The saturation field of the spin-1 Heisenberg sawtooth chain

Each cell n ∈ ℤ has spins aₙ and bₙ of length 1 (ħ = 1), and

H = H₀ − h Sᶻ_total, with H₀ = Σₙ [aₙ·bₙ + bₙ·aₙ₊₁ + 2 aₙ·aₙ₊₁].

Bracket h_sat, the least h at which the polarized state is a ground state.

Upper bounds are rounded up, after adding a tiny safety margin.

The polarized state has ⟨H₀⟩ = 2 × 1 + 2 × 1 = 4 per cell. A magnon (one spin lowered by a step) of momentum k costs an eigenvalue of h + T, where the Hermitian matrix T has

T_aa = −6 + 4 cos k, T_bb = −2, T_ab = 1 + e^(−ik).

With u = cos k, det(h + T) = h² + 4uh − 8h − 10u + 10. This is h(h − 4) at k = 0 and (h − 2)(h − 10) at k = π. Over all k, the largest root in h occurs at k = π. Below it a magnon lowers the energy, so h_sat ≥ h₁ = 10, where det(h + T) = 30(u + 1).

For each spin let ν = s − Sᶻ and β = S⁺/√(2s). Then, summing the quadratic form over sites, H = const + β†(h + T)β + V, with

V = Σₙ [ν(aₙ)ν(bₙ) + ν(bₙ)ν(aₙ₊₁) + 2 ν(aₙ)ν(aₙ₊₁) + (h − 6) ν(aₙ)(ν(aₙ) − 1)/2 + (h − 2) ν(bₙ)(ν(bₙ) − 1)/2].

At h = 10, with |A|² = A†A, β†(h + T)β = Σₙ [(1/16) |a⁺ₙ + 8b⁺ₙ + a⁺ₙ₊₁|² + (15/16) |a⁺ₙ + a⁺ₙ₊₁|²]. Every part is nonnegative at h₁, so h_sat = h₁ exactly.

For comparison, H is the sum of the translates of

K = a₁·b₁ + b₁·a₂ + 2 a₁·a₂ − h[(1/2) (aᶻ₁ + aᶻ₂) + bᶻ₁],

whose polarized state lies below all its states with 1, 2, 3 and 4 magnons beyond h ≈ 10.00000, 8.000, 4.856 and 2.667 respectively (no larger number needs more than the highest of these), so h_sat ≤ 10.00001.

With coupling g on aₙ·aₙ₊₁, the cluster b₁…b₃ confirms each h₁ as h_sat to 0.00001:

g | h₁ | reached at
−2 | 4 | k = 0
0.5 | 4 | every k
1 | 6 | k = π
3 | 14 | k = π
4 | 18 | k = π
6 | 26 | k = π